Bounds on ground-state correlations in the attractive Hubbard model on the chain of linked squares at n = 1

Spin-½ electrons move on an infinite one-dimensional lattice with sites A, B, C and D in each cell. Each cell's bonds, with the far end's cell offset in brackets, are of two types:
  α (in squares): A–B, A–C, B–D, C–D
  β (links): D–A(1)
Coordination numbers are 3 for A and D, and 2 for B and C.

  H = −Σ_bonds t T_ij + Σ_sites (U/2) q_i²,

with T_ij = Σ_σ (c†_iσ c_jσ + h.c.) and q_i = n_i − 1. Here t = 1 and U = −4. There is n = 1 electron per site, and e is the ground-state energy per site. What can be proved about ⟨q(A0)²⟩ and ⟨S(D0)·S(A1)⟩, with S_i the spin at i, and about other local means, in any ground state averaged over the translations and point symmetries of H? Sites are named by position, so B1 is site B of cell 1.

Bounds and proved ranges are rounded outwards (lower ends down, upper ends up). Percentages and ratios come from the printed numbers.

Averaging also over spin rotations and the particle–hole symmetry changes none of the means bounded here. The state's expectation values (moments) have the given density, and obey four more kinds of constraint. Minimizing and maximizing a mean over all symmetric moments that do so is a semidefinite program, whose dual certifies the range.

Positivity: ⟨O†O⟩ ≥ 0 for every O on one bond, and for all linear combinations of the following. Operators are taken from windows: those of radius 0 to 3, counted in bonds, around the sites A0 B0 hold 2, 5, 8 and 11 sites. The largest supplies c_i; b_i. That of radius 2 supplies S_i; {n_i, n_i²}; c_i c_i; c†_i c_j; c_i c_j; q_i c_j; S_i c_j; c†_i c_j c_j; S_i S_j; S_i c_l. Here a pair i, j is a bond; l is two bonds from i; b_iσ = (2n_i,−σ − 1)c_iσ. Adjoints and all spin components are included. Positivity is also imposed for all O on the sites B0 C0 D0 A1. These involve 815 moments and give e ≥ −2.6419.

Energy: a ground state lies below every trial state. Uncorrelated sites, filled at random so as to minimize just the on-site terms, have energy −2. A Hartree–Fock state in a doubled cell (densities that differ by up to 1.64 on equivalent sites) gives e ≤ −2.5431. Matrix-product states of bond dimension 16, 40 and 100 give e ≤ −2.6094, −2.6115 and −2.6122. So the moments' energy is held below −2.6122.

Stationarity: ⟨[H, O]⟩ = 0 for every number-conserving O. A search among O of low degree gave 28 independent equations with no new moments, raising the bound to −2.6401. Examples follow. We write P_ij = c†_i↑ c†_i↓ c_j↓ c_j↑ + h.c., X_ij = Σ_σ (c†_iσ c_jσ + h.c.)(n_i,−σ − ½), Y_ij = Σ_σ (c†_iσ c_jσ + h.c.)(n_i,−σ − n_j,−σ)², S_ij = ½ c†_i σ c_j + h.c. (σ being the Pauli matrices) and R_kij = c†_k↑ c†_k↓ (c_i↓ c_j↑ + c_j↓ c_i↑) + h.c.
O = Σ_σ (n_i,−σ − ½) c†_iσ c_jσ − h.c., with i = A1, j = D0, gives after merging equivalent terms
  −1 + 2⟨q(D0)²⟩ + 2⟨X(A1,B0)⟩ − ⟨q(D0) q(A1)⟩ + 4⟨S(D0)·S(A1)⟩ + 2⟨P(D0,A1)⟩ − 2⟨Y(D0,A1)⟩ − ⟨q(A1) T(D0,B1)⟩ + 4⟨S(A1)·S(D0,B1)⟩ + 2⟨R(A1,D0,B1)⟩ = 0.
From the best trial state's unrounded means these terms are about −1.00000, 1.56528, −0.07382, 0.30556, −0.20244, 0.61112, −1.31940, 0.16891, −0.39304 and 0.33782, with sum −0.00001. Without stationarity, the moments found at the lowest and highest ⟨q(A0)²⟩ make it −0.90 and 0.86.
O = Σ_σ (n_i,−σ − ½) c†_iσ c_jσ − h.c., with i = A1, j = B1, gives after merging equivalent terms
  −1 + 2⟨q(A1)²⟩ − ⟨q(A1) q(B1)⟩ + 4⟨S(A1)·S(B1)⟩ + 2⟨P(A1,B1)⟩ − 2⟨Y(A1,B1)⟩ + ⟨X(A1,D1)⟩ − 0.5⟨q(A1) T(B1,C1)⟩ + 2⟨S(A1)·S(B1,C1)⟩ + ⟨R(A1,B1,C1)⟩ − 0.5⟨q(A1) T(D0,B1)⟩ + 2⟨S(A1)·S(D0,B1)⟩ + ⟨R(A1,D0,B1)⟩ = 0.
From the best trial state's unrounded means these terms are about −1.00, 1.57, 0.40, −0.18, 0.80, −1.37, −0.08, −0.003, −0.18, −0.01, 0.08, −0.20 and 0.17, which cancel to two decimals. Without stationarity, the moments found at the lowest and highest ⟨q(A0)²⟩ make it −0.39 and 0.61.
O = Σ_σ (n_i,−σ − ½) c†_iσ c_jσ − h.c., with i = B1, j = A1, gives after merging equivalent terms
  −1 + 2⟨q(B1)²⟩ − ⟨q(A1) q(B1)⟩ + 4⟨S(A1)·S(B1)⟩ + 2⟨P(A1,B1)⟩ − 2⟨Y(A1,B1)⟩ + ⟨X(B1,C1)⟩ + ⟨X(B1,D0)⟩ − 0.5⟨q(B1) T(A1,D1)⟩ + 2⟨S(B1)·S(A1,D1)⟩ + ⟨R(B1,A1,D1)⟩ = 0.
From the best trial state's unrounded means these terms are about −1.00, 1.70, 0.40, −0.18, 0.80, −1.37, −0.14, −0.04, 0.01, −0.19 and 0.01, which cancel to two decimals. Without stationarity, the moments found at the lowest and highest ⟨q(A0)²⟩ make it −0.24 and 0.44.

Stability: the state is a ground state of H − μN for some chemical potential μ, so ⟨O†[H − μN, O]⟩ ≥ 0. This is imposed for linear combinations of one-site operators from the window of radius 2. Particle–hole symmetry allows μ = 0, so they may add or remove particles. For Hermitian O it is the sum rule ⟨[O, [H, O]]⟩ ≥ 0:
  O = q(A1) gives 2⟨T(A1,B1)⟩ + ⟨T(D0,A1)⟩ ≥ 0.

The table has the proved ranges as constraints are added, and then as some are weakened again.
constraints | ⟨q(A0)²⟩ | ⟨S(D0)·S(A1)⟩ | seconds
single bonds and energy | 0.237 to 0.984 | −0.572 to 0.163 | <0.1
positivity and energy | 0.667 to 0.860 | −0.128 to −0.010 | 4
+ stationarity | 0.699 to 0.814 | −0.091 to −0.032 | 4
+ stability | 0.699 to 0.814 | −0.091 to −0.032 | 4
all four, with the mean-field ceiling −2.5431 | 0.631 to 0.852 | −0.116 to 0.001 | 4
no energy ceiling | 0.602 to 0.973 | −0.129 to 0.025 | 4
no energy ceiling and no stability | 0.000 to 1.000 | −0.641 to 0.250 | 4
For ⟨q(A0)²⟩, stationarity narrows the range by 40%. With no ceiling it is 3.2 times as wide, and there stability cuts 63% of the range. For ⟨S(D0)·S(A1)⟩, stationarity narrows the range by 50%. With no ceiling it is 2.6 times as wide, and there stability cuts 83% of the range.

With all constraints, the proved ranges are these, beside uncertified values.
mean | bonds apart | proved range | best trial state | mean field
⟨q(A0)²⟩ | 0 | 0.699 to 0.814 | 0.783 | 0.757
⟨q(B0)²⟩ | 0 | 0.805 to 0.870 | 0.850 | 0.838
⟨T(D0,A1)⟩ | 1 | 0.591 to 1.179 | 0.822 | 0.808
⟨T(A0,B0)⟩ | 1 | 0.705 to 0.842 | 0.774 | 0.746
⟨S(D0)·S(A1)⟩ | 1 | −0.091 to −0.032 | −0.051 | −0.061
⟨S(A0)·S(B0)⟩ | 1 | −0.058 to −0.038 | −0.045 | −0.052
⟨S(B0)·S(A1)⟩ | 2 | −0.021 to 0.009 | −0.003 | −0.002
⟨S(B0)·S(C0)⟩ | 2 | −0.035 to 0.008 | −0.011 | −0.012
⟨S(A0)·S(D0)⟩ | 2 | −0.041 to 0.020 | −0.006 | −0.008
⟨q(A0) q(B0)⟩ | 1 | −0.618 to −0.027 | −0.399 | −0.659
⟨q(D0) q(A1)⟩ | 1 | −0.594 to 0.138 | −0.306 | −0.596
⟨q(A0) q(D0)⟩ | 2 | −0.409 to 0.503 | 0.153 | 0.504
⟨q(B0) q(A1)⟩ | 2 | −0.420 to 0.550 | 0.151 | 0.588
⟨q(B0) q(C0)⟩ | 2 | −0.515 to 0.625 | 0.238 | 0.660
⟨P(D0,A1)⟩ | 1 | −0.037 to 0.550 | 0.306 | 0.082
⟨P(A0,B0)⟩ | 1 | 0.070 to 0.526 | 0.399 | 0.070

The sign of the spin correlation is antiferromagnetic for ⟨S(D0)·S(A1)⟩ and ⟨S(A0)·S(B0)⟩, and left open for ⟨S(B0)·S(A1)⟩, ⟨S(B0)·S(C0)⟩ and ⟨S(A0)·S(D0)⟩. The ranges exclude the mean-field value of ⟨q(A0) q(B0)⟩, ⟨q(D0) q(A1)⟩, ⟨q(A0) q(D0)⟩, ⟨q(B0) q(A1)⟩ and ⟨q(B0) q(C0)⟩. The energy itself is known to 4.6% of the 0.6122 gained over the uncorrelated sites: −2.6401 ≤ e ≤ −2.6122.